Grand potential of free fermions on the square-kagome lattice at T = 1

The infinite square-kagome lattice has sites A to F in each cell (r₁,r₂). The bonds are A–B, A–C, A–D, A–F(0,−1), B–C(1,0), B–E, B–F(0,−1), C–D, C–E(−1,0), D–E, D–F, E–F and their translates, where a bare letter means cell 0. Spinless fermions hop with the one-particle matrix h, whose elements are −1 on every bond, at zero chemical potential. With Boltzmann's constant 1, bound W = −T ln 2 − Ω, where Ω is the grand potential per site.

Bounds are rounded outwards (lower ones down, upper ones up), and the gaps between them come from the printed numbers.

Over h's eigenvalues ε, Ω = ⟨ε⟩/2 − T⟨ln 2cosh(ε/2T)⟩. So W is the mean of g(x) = ln cosh((1/2)√x) over the spectrum of x = h². As a sum of T ln(1 + x/ν²) over Matsubara frequencies ν, g has derivatives of alternating sign. The largest absolute row sum of h is 4, so x ≤ 16.

Summing the squares in a row of hᵏ gives the diagonal of h²ᵏ.
At A, B, D and E, h²: 4×1² = 4; h⁴: 4² + 2² + 10×1² = 30; h⁶: 2×8² + 2×7² + 2×4² + 2×3² + 4×2² + 12×1² = 304.
At C and F, h²: 4×1² = 4; h⁴: 4² + 12×1² = 28; h⁶: 4×7² + 4² + 4×3² + 6×2² + 8×1² = 280; h⁸: 28² + 4×16² + 4×14² + 4×12² + 2×6² + 8×3² + 6×2² + 12×1² = 3348.

For k = 0, 1, …, the moments mₖ = ⟨xᵏ⟩ begin 1, 4, 88/3, 296, 10568/3, 135872/3, 1818496/3, 24962320/3. The means of (16 − x)xᵏ begin 12, 104/3, 520/3, 3640/3, 11072, 355456/3.

A Gauss, Radau or Lobatto rule replaces the spectrum by a few weighted nodes with the same moments up to order K, fixing none, one or both ends of x's range as nodes. The others are the roots of a polynomial that is orthogonal under the weight which vanishes at those ends. The rule integrates a Hermite interpolant of g, whose remainder has one sign, so rules with a node at 0 give lower bounds and the others upper bounds.
K = 1: Lobatto gives (3/4) g(0) + (1/4) g(16), so W ≥ 0.331.
   Gauss gives g(4), so W ≤ 0.434.
K = 2: Radau gives (5/11) g(0) + (6/11) g(22/3), so W ≥ 0.395.
   Radau gives (54/59) g(26/9) + (5/59) g(16) ≈ 0.2970 + 0.1123, so W ≤ 0.410.
K = 3: Lobatto gives (19/60) g(0) + (104/165) g(5) + (7/132) g(16) ≈ 0 + 0.33181 + 0.07027, so W ≥ 0.4020.
   Gauss, from the roots of 15x² − 201x + 364, gives 0.7973 g(2.159) + 0.2027 g(11.24) ≈ 0.1982 + 0.2063, so W ≤ 0.4045.
K = 4: Radau, from the roots of 7x² − 117x + 340, gives (58/255) g(0) + 0.652570 g(3.74516) + 0.119979 g(12.9691) ≈ 0 + 0.267126 + 0.136105, so W ≥ 0.40323.
   Radau, from the roots of 19x² − 185x + 260, gives 0.68217 g(1.7034) + 0.282098 g(8.03343) + (58/1623) g(16) ≈ 0.135979 + 0.220351 + 0.047351, so W ≤ 0.40369.
K = 5: Lobatto, from the roots of 130x² − 1877x + 4835, gives 0.2002 g(0) + 0.6431428 g(3.355944) + 0.1353507 g(11.08252) + 0.0213514 g(16) ≈ 0 + 0.2388152 + 0.1362405 + 0.0282907, so W ≥ 0.403346.
   Gauss, from the roots of 1508x³ − 29643x² + 132713x − 107692, gives 0.4667967 g(1.040475) + 0.4373147 g(5.064585) + 0.095889 g(13.552) ≈ 0.058249 + 0.232759 + 0.112419, so W ≤ 0.403427.
K = 6: Radau, from the roots of 26923x³ − 691548x² + 5082418x − 9806702, gives 0.182858 g(0) + 0.608395 g(3.03433) + 0.1410237 g(8.456561) + 0.06772362 g(14.19525) ≈ 0 + 0.206393 + 0.114794 + 0.082184, so W ≥ 0.403371.
   Radau, from the roots of 50323x³ − 842348x² + 2998778x − 1584102, gives 0.341536 g(0.638345) + 0.5304261 g(4.114070) + 0.11182956 g(11.986412) + 0.0162086 g(16) ≈ 0.0265568 + 0.2358305 + 0.1195238 + 0.0214764, so W ≤ 0.403388.

Gaps are relative to the last row's midpoint, W ≈ 0.403.
K | W ≥ | W ≤ | gap/W
6 | 0.403371 | 0.403388 | 0.0042%
7 | 0.4033778 | 0.4033812 | 0.00084%
8 | 0.40337961 | 0.40338027 | 0.00016%
9 | 0.40337986 | 0.40338001 | 3.7×10⁻⁵%
These rules and 20 exact moments took 0.1 s. The high-temperature series begins 1/2 − 11/72 + 37/360 − 22457/241920 ≈ 0.3572. Over a range of T, K = 8 gives:
T | W ≥ | W ≤
4 | 0.122707 | 0.122708
2 | 0.233537 | 0.233538
1 | 0.403379 | 0.403381
1/2 | 0.58923 | 0.58942
1/4 | 0.7242 | 0.7276

Now reverse the hopping's sign on the E–F bonds.
At A and B, h²: 4×1² = 4; h⁴: 4² + 2² + 10×1² = 30; h⁶: 2×8² + 2×7² + 4² + 3² + 3×2² + 13×1² = 276.
At C, h²: 4×1² = 4; h⁴: 4² + 12×1² = 28; h⁶: 4×7² + 4² + 2×3² + 4×2² + 10×1² = 256.
At D and E, h²: 4×1² = 4; h⁴: 4² + 2² + 10×1² = 30; h⁶: 2×8² + 2×7² + 3² + 3×2² + 13×1² = 260.
At F, h²: 4×1² = 4; h⁴: 4² + 12×1² = 28; h⁶: 4×7² + 2×3² + 2×2² + 10×1² = 232.
The moments become 1, 4, 88/3, 260, 7592/3, 26104, …, first differing at m₃. With the same K for both models, it takes K = 3 to prove that this raises Ω, by W ≤ 0.4013 against the old bound, W ≥ 0.4020.